Freezing one spin at a time: a lower bound for a 16-site piece of the square lattice in the Hubbard model

The sites, with one orbital each, lie on a square grid:

 1   2   3   4   5   6   7   8   9
10  11  12  13  14          15  16

The 20 nearest-neighbour bonds are 1–2–…–9, 10–11–12–13–14, 15–16, 1–10, 2–11, 3–12, 4–13, 5–14, 8–15 and 9–16. The Hamiltonian is H = −t Σ hᵢⱼ + U Σ nᵢ↑nᵢ↓, where hᵢⱼ = Σσ (c†ᵢσ cⱼσ + h.c.) hops along a bond. Here t = 1 and U = 6, so energies are in units of t.

We bound E₀, the lowest energy of this finite lattice model with 14 electrons, from below using only 16×16 matrices.

Bounds are rounded outwards (lower ones down, upper ones up), unless marked “about”. Gaps and percentages come from the printed numbers.

The one-electron levels are ±2.755, ±2.213, ±2.059, ±1.367, ±0.902, ±0.725, ±0.252 and 0 (twice), so 14 free electrons close a shell below a gap of 0.252. Minimizing the one-body part and the interaction separately gives about −20.55. From above, the best determinant found, which breaks spin symmetry with |n↑ − n↓| up to 0.90, gives −8.056 and a matrix-product state of bond dimension 200 gives E₀ ≤ −10.363, a correlation energy of 2.307.

Every multiplet has a state with seven electrons of each spin. Write H = H↑ + H↓, where H↑ has the up spins' one-body terms and half of the interaction. The down electrons don't move in H↑ (a Falicov–Kimball model), so its minimum is found by freezing them on seven sites, raising those by 3, and filling the lowest seven levels. H↓ has the same minimum. There are 11,440 patterns, in 8,437 symmetry classes, and all were bounded in interval arithmetic in 0.5 s. These are the lowest eight and the highest two. A bond is cut if just one of its ends holds a frozen electron.

frozen on | equivalent patterns | bonds cut | moving electrons there | energy ≥
{4, 6, 7, 9, 10, 14, 15} | 1 | 13 | 0.63 | −6.1366
{2, 6, 7, 9, 10, 14, 15} | 1 | 13 | 0.63 | −6.0980
{2, 4, 6, 7, 9, 14, 15} | 1 | 14 | 0.65 | −6.0834
{2, 4, 6, 9, 10, 14, 16} | 2 | 14 | 0.64 | −6.0755
{1, 4, 7, 9, 10, 13, 15} | 1 | 12 | 0.62 | −6.0734
{2, 4, 6, 9, 10, 14, 15} | 1 | 16 | 0.72 | −6.0708
{1, 2, 7, 9, 11, 14, 15} | 1 | 12 | 0.65 | −6.0666
{6, 7, 9, 10, 12, 14, 15} | 1 | 13 | 0.60 | −6.0666
{2, 3, 4, 6, 11, 12, 13} | 1 | 6 | 0.50 | −4.6804
{2, 3, 4, 9, 11, 12, 13} | 2 | 6 | 0.46 | −4.6755

With {4, 6, 7, 9, 10, 14, 15} frozen, the filled levels are −2.442, −1.355, −1.119, −0.740, −0.268, −0.154 and −0.059, and the next is 0.825. Before rounding, the filled levels add up to the table's first energy, so E₀ ≥ 2×(−6.1366) = −12.2732. That closes 81% of the distance from −20.55 to the upper bound and leaves 83% of the correlation energy.

Nothing yet makes the frozen and the moving electrons share one density, as the two spins do at Sᶻ = 0 in any multiplet. Adding Σ wᵢ(nᵢ↑ − nᵢ↓) to H↑ and subtracting it from H↓ leaves H unchanged, and keeps the halves mirror images. A moving electron now pays wᵢ and a frozen one −wᵢ. The table gives mean densities per spin and site for the pattern above, each rounded on its own, and tuned values of w, with w₁ = 0.

equivalent sites | frozen | moving | trial state | w
1 | 0 | 0.70 | 0.45 | 0
2 | 0 | 0.45 | 0.40 | 0.04
3 | 0 | 0.74 | 0.41 | 0.05
4 | 1 | 0.11 | 0.39 | 0.03
5 | 0 | 0.82 | 0.40 | 0.08
6 | 1 | 0.07 | 0.44 | 0.04
7 | 1 | 0.08 | 0.45 | 0.02
8 | 0 | 0.84 | 0.47 | 0.06
9, 15 | 1 | 0.09 | 0.49 | −0.03
10 | 1 | 0.08 | 0.44 | 0
11 | 0 | 0.75 | 0.43 | 0.04
12 | 0 | 0.47 | 0.43 | 0.06
13 | 0 | 0.72 | 0.40 | 0.05
14 | 1 | 0.09 | 0.42 | −0.01
16 | 0 | 0.89 | 0.49 | −0.01

lowest patterns now | bonds cut | filled levels' sum ≥ | Σw over the pattern | energy ≥
{5, 6, 8, 9, 12, 13, 15} | 10 | −5.6847 | 0.23 | −5.9147
{1, 6, 7, 9, 11, 12, 15} | 12 | −5.8140 | 0.1 | −5.9140
{1, 5, 6, 11, 12, 13, 16} | 12 | −5.6533 | 0.26 | −5.9133
{4, 6, 10, 11, 12, 14, 16} | 13 | −5.7626 | 0.15 | −5.9126
{1, 5, 9, 11, 12, 13, 15} | 14 | −5.7413 | 0.17 | −5.9113
{1, 5, 6, 8, 11, 12, 13} | 13 | −5.5787 | 0.33 | −5.9087

So E₀ ≥ 2×(−5.9147) = −11.8294, and the gap shrinks by 23%, to 64% of the correlation energy. For other U and electron numbers N the same steps give:

U | N | a lowest pattern at w = 0 | bonds cut | E₀ ≥ | with tuned w | E₀ ≤ (determinant)
−4 | 14 | {1, 3, 5, 8, 11, 13, 16} | 19 | −39.482 | −39.197 | −36.287
0.5 | 14 | {2, 4, 6, 9, 10, 14, 15} | 16 | −19.360 | −19.092 | −18.957
2 | 14 | {2, 4, 6, 9, 10, 14, 15} | 16 | −16.487 | −16.042 | −14.563
4 | 14 | {2, 4, 6, 9, 10, 14, 15} | 16 | −13.879 | −13.454 | −10.367
8 | 14 | {4, 6, 7, 9, 10, 14, 15} | 13 | −11.223 | −10.803 | −6.876
16 | 14 | {1, 6, 7, 9, 10, 15, 16} | 6 | −9.750 | −9.240 | −5.494
6 | 8 | {1, 9, 10, 14} | 6 | −14.672 | −14.356 | −11.649
6 | 10 | {1, 3, 9, 10, 14} | 9 | −15.179 | −14.731 | −11.135
6 | 12 | {1, 9, 10, 13, 14, 16} | 7 | −14.217 | −13.647 | −9.802
6 | 16 | {1, 3, 5, 7, 9, 11, 13, 15} | 20 | −9.651 | −9.651 | −6.226
6 | 18 | {1, 2, 3, 5, 8, 11, 12, 13, 16} | 13 | −0.274 | 0.170 | 3.944
6 | 20 | {2, 3, 4, 5, 6, 7, 8, 9, 11, 12} | 7 | 9.783 | 10.353 | 14.198